Relaxation rate of a facilitated spin chain with additive rates

In equilibrium the sites of an infinite chain independently hold 0 or 1, with probabilities 1/4 and 3/4. Site i is redrawn at a rate equal to the number of the sets {i − 2, i + 1}, {i − 1, i + 1}, {i + 1, i + 2} and {i − 2, i − 1, i + 2} that hold only 1's. Bound the generator's gap Δ.

All bounds are rounded outwards (lower ones down, upper ones up). The percentage width comes from the printed bounds, as does the percentage after “at least”, which is rounded down.

Minus the generator is H = Σhᵢ, where hᵢ = g(1 − average over site i), and the rate g depends on the context, which is written with a dot for that site. A site with 11 on its right is always mobile, so that string can spread to free any site, and only constants are invariant.

On 2 free sites (in parentheses) between fixed ones, the slowest blocks of H are
00(00,01,10,11)11: [[3,−3,0,0], [−1,4,0,−3], [0,0,6,−6], [0,−1,−2,3]]/4, characteristic polynomial x(16x³ − 64x² + 75x − 24), eigenvalues 0, 0.523, 1.35, 2.13
00(01,10,11)10 (and 1 more with this spectrum): [[3,0,−3], [0,3,−3], [−1,−1,2]]/4, eigenvalues 0, 3/4, 5/4
01(00,01,10,11)10 (and 1 more with this spectrum): [[3,−3,0,0], [−1,7,0,−6], [0,0,6,−6], [0,−2,−2,4]]/4, characteristic polynomial x(8x³ − 40x² + 59x − 24), eigenvalues 0, 0.671, 1.70, 2.63
01(00,01,10,11)11: [[3,−3,0,0], [−1,4,0,−3], [0,0,6,−6], [0,−1,−2,3]]/2, characteristic polynomial x(4x³ − 32x² + 75x − 48), eigenvalues 0, 1.05, 2.70, 4.26
01(01,11)00 (and 2 more with this spectrum): [[3,−3], [−1,1]]/4, eigenvalues 0, 1
10(01,10,11)10 (and 1 more with this spectrum): [[6,0,−6], [0,3,−3], [−2,−1,3]]/4, characteristic polynomial x(8x² − 24x + 15), eigenvalues 0, (6 − √6)/4, (6 + √6)/4

On 3 free sites, the slowest blocks of H are
00(000,001,010,011,100,101,110,111)11: [[3,−3,0,0,0,0,0,0], [−1,4,0,−3,0,0,0,0], [0,0,6,−6,0,0,0,0], [0,−1,−2,6,0,0,0,−3], [0,0,0,0,6,−6,0,0], [0,0,0,0,−2,8,0,−6], [0,0,0,0,0,0,12,−12], [0,0,0,−1,0,−2,−4,7]]/4, eigenvalues 0, 0.340, 0.699, 1.09, 1.35, …
00(001,010,011,100,101,110,111)10: [[3,0,−3,0,0,0,0], [0,3,−3,0,0,0,0], [−1,−1,5,0,0,0,−3], [0,0,0,3,−3,0,0], [0,0,0,−1,7,0,−6], [0,0,0,0,0,6,−6], [0,0,−1,0,−2,−2,5]]/4, characteristic polynomial x(4x − 3)(4x − 7)(64x⁴ − 352x³ + 616x² − 396x + 81), eigenvalues 0, 0.405, 0.693, 3/4, 1.62, …
10(000,001,010,011,100,101,110,111)11: [[3,−3,0,0,0,0,0,0], [−1,4,0,−3,0,0,0,0], [0,0,9,−6,0,0,−3,0], [0,−1,−2,9,0,0,0,−6], [0,0,0,0,6,−6,0,0], [0,0,0,0,−2,8,0,−6], [0,0,−1,0,0,0,13,−12], [0,0,0,−2,0,−2,−4,8]]/4, eigenvalues 0, 0.408, 0.941, 1.28, 1.82, …

Upper bounds. A test function Σₓe^(ikx)uₓ gives Δ ≤ f/S, its Dirichlet form over its variance, per site. Below, [w] is 1 where the string w occurs and 0 elsewhere. For u = [000000] at k = 0, f sums probability × rate × |change|² over one direction of each move that contributes: 00000(1→0)11 27/65536 × 1/4 × 1. S is the Fourier sum of the covariances at all distances, and both come from unrounded values. The best few distinct bounds from each length of string, with k the best multiple of π/2 or π/3 for each u:
u | mean | covariance at distance 0, 1, … | k | S | f | Δ ≤
[0] | 1/4 | 3/16 | 0 | 3/16 | 405/1024 | 135/64
[00] | 1/16 | 15/256, 3/256 | 0 | 21/256 | 297/4096 | 99/112
[10] | 3/16 | 39/256, −9/256 | π | 57/256 | 1647/4096 | 549/304
[000] | 1/64 | 63/4096, 15/4096, 3/4096 | 0 | 99/4096 | 27/4096 | 3/11
[100] | 3/64 | 183/4096, −9/4096, −9/4096 | π/2 | 201/4096 | 135/2048 | 90/67
[0000] | 1/256 | 255/65536, 63/65536, 15/65536, 3/65536 | 0 | 417/65536 | 27/16384 | 36/139
[00000] | 1/1024 | 0.000976, 0.000243, 0.0000601, 0.0000143, … | 0 | 1695/1048576 | 27/65536 | 144/565
[000000] | 1/4096 | 0.000244, 0.0000610, 0.0000152, 3.76×10⁻⁶, … | 0 | 6813/16777216 | 27/262144 | 192/757
Optimizing u on 2, 3, 7, 9 sites (2, 4, 64, 256 parameters, 0.3 s) gives Δ ≤ 0.879, 0.267, 0.163, 0.150 at k = 0.

Lower bounds. Let εₘ be the least nonzero level of m consecutive terms with the worst fixed boundary. Terms more than 2 apart commute, so their products are ≥ 0, and ‖h‖ ≤ 4. Squaring the block and adding its translates, as Knabe did, then gives Δ ≥ (mεₘ − 2² × 4)/(m − 2), which no length below makes positive. More flexibly, a semidefinite program makes Σᵢⱼhᵢhⱼ/(m − |i − j|) − γΣhᵢ/m + Y⊗1 − 1⊗Y ≥ 0 on the block, where Y acts on the excited states of m − 1 terms, within each class of strings that they connect. Over all translates Y cancels and only distant products are missing, so H² ≥ γH and Δ ≥ γ.
m | largest matrix | εₘ ≥ | that boundary | unknowns in Y | γ | seconds
3 | 8 | 0.3398 | 00…11 | 52 | fails (≈ −0.046) | 0.04
4 | 16 | 0.2564 | 00…11 | 263 | 0.101 | 0.1
5 | 32 | 0.2140 | 00…11 | 1152 | 0.114 | 0.7
6 | 64 | 0.1892 | 00…11 | 4829 | 0.119 | 20
7 | 128 | 0.1736 | 00…11 | – | not run | 0.08
8 | 256 | 0.1629 | 00…11 | – | not run | 0.3

What mattered at m = 5. Each version of that inequality is limited by a worst block state (uncertified), whose products at distance 0, 1, … add up to about the best γ, in units of its energy. With Y = 0 it has 19, 35, 26, 12, 8% of its energy on successive terms, whereas Y forces equal shares.
version | % of its energy in the leading contexts | products by distance | γ
Y = 0 | 00·11: 81, 01·11: 13, 10·11: 3, 11·11: 2, the rest: 1 | 1.223, −0.636, −0.793, 0.057, 0.002 | none
no products beyond distance 2 | 00·11: 80, 01·11: 6, 10·11: 5, 11·11: 4, the rest: 5 | 1.2312, −0.6926, −0.4988 | 0.0397
full | 00·11: 88, 01·11: 5, 10·11: 3, 11·11: 2, the rest: 2 | 1.135, −0.684, −0.373, 0.033, 0.005 | 0.114

So 0.119 ≤ Δ ≤ 0.150, a width of 21% of the upper bound. The level ε₈ exceeds Δ by at least 8.6%.